Ranking four arrangements of Be₃¹⁰⁺ at R = 0.4 bohr

Two electrons move in the continuum around fixed charges Z = 4, 4 and 4. In atomic units Ĥ is the sum of h = −∇²/2 − ΣZ/r for each electron and the Coulomb energies among the electrons and among the centres. With R = 0.4, the shapes are:
(a) Be(1), Be(2) and Be(3) lie on a line in that order, with spacing R (D∞h)
(b) Be(1) and Be(3) are each a distance R from Be(2), at an angle of 90° (C2v, in the yz plane)
(c) Be(1) and Be(3) are each a distance R from Be(2), at an angle of 120° (C2v, in the yz plane)
(d) Be(1), Be(2) and Be(3) form an equilateral triangle of side R (D3h)
How are their lowest singlets and triplets ordered?

Bounds are rounded outwards (lower ones down, upper ones up). Widths come from the printed bounds.

Each shape's own Coulomb energy, and certified bounds on its lowest one-electron levels, are:

shape | centres' energy | lower bounds on the levels of h
(a) | 2·16/0.4 + 16/0.8 = 100 | 1σg −27.785, 1σu −20.083, 1πu −12.856
(b) | 2·16/0.4 + 16/0.5657 ≈ 108.284 | 1a₁ −29.475, 1b₂ −19.449, 2a₁ −16.414
(c) | 2·16/0.4 + 16/0.693 ≈ 103.09 | 1a₁ −28.442, 1b₂ −19.882, 2a₁ −14.905
(d) | 3·16/0.4 = 120 | 1a₁′ −31.447, 1e′ −18.301, 1a₂″ −14.127

The electrons' repulsion is positive, so filling those levels gives a lower bound, called bare. Bazley's bound restores part of the repulsion, by the Cauchy–Schwarz inequality 1/r₁₂ ≥ (Q r₁₂ Q)⁻¹ on a set Q of orbital pairs. Correlated Gaussians give the upper bound. If that lies below Bazley's bound ρ on the next level of the same symmetry (or a later one, if several are treated together), their residual, weighted by the inverse kinetic energy, gives a third lower bound (Temple and Lehmann). The lowest singlet has no node and so is totally symmetric, while for other spins the lower bounds are taken over every symmetry and Gaussians are tried in the likeliest. The leading configurations' weights are uncertified. Energies below include the centres' own, unrounded. Each enclosure's width is divided by the difference between the table's highest and lowest upper bounds, and braces group overlapping enclosures.

singlet | lowest found | bare | Bazley | best enclosure | width
(a) | ¹Σg⁺ (1σg)² over 99% | 44.430 | 47.086 | [47.2571770, 47.2571895] | 0.000097%
(b) | ¹A₁ (1a₁)² over 99% | 49.334 | 52.087 | [52.2903535, 52.2903840] | 0.00024%
(c) | ¹A₁ (1a₁)² over 99% | 46.210 | 48.902 | [49.0739116, 49.0739358] | 0.00019%
(d) | ¹A₁′ (1a₁′)² over 99% | 57.106 | 60.017 | [60.2003107, 60.2003213] | 0.000082%

So (a) < (c) < (b) < (d), with (a) the lowest of these by at least 1.8167221. Of 6 comparisons with the upper bounds, the bare bounds settle 5, Bazley's 6 and the best 6. Without the centres' energy the order is (d) < (b) < (c) < (a).

triplet | lowest found | bare | Bazley | best enclosure | width
(a) | ³Σu⁺ 1σg 1σu over 99% | 52.132 | 53.791 | [53.8168463, 53.8168620] | 0.000085%
(b) | ³B₂ 1a₁ 1b₂ over 99% | 59.360 | 61.153 | [61.2229084, 61.2229612] | 0.00029%
(c) | ³B₂ 1a₁ 1b₂ over 99% | 54.770 | 56.487 | [56.5174209, 56.5174590] | 0.00021%
(d) | ³E′ 1a₁′ 1e′ over 99% | 70.252 | 72.155 | [72.1921899, 72.1922332] | 0.00024%

So (a) < (c) < (b) < (d), with (a) the lowest of these by at least 2.7005589. Of 6 comparisons with the upper bounds, the bare bounds settle 6, Bazley's 6 and the best 6. Without the centres' energy the order is (d) < (b) < (c) < (a).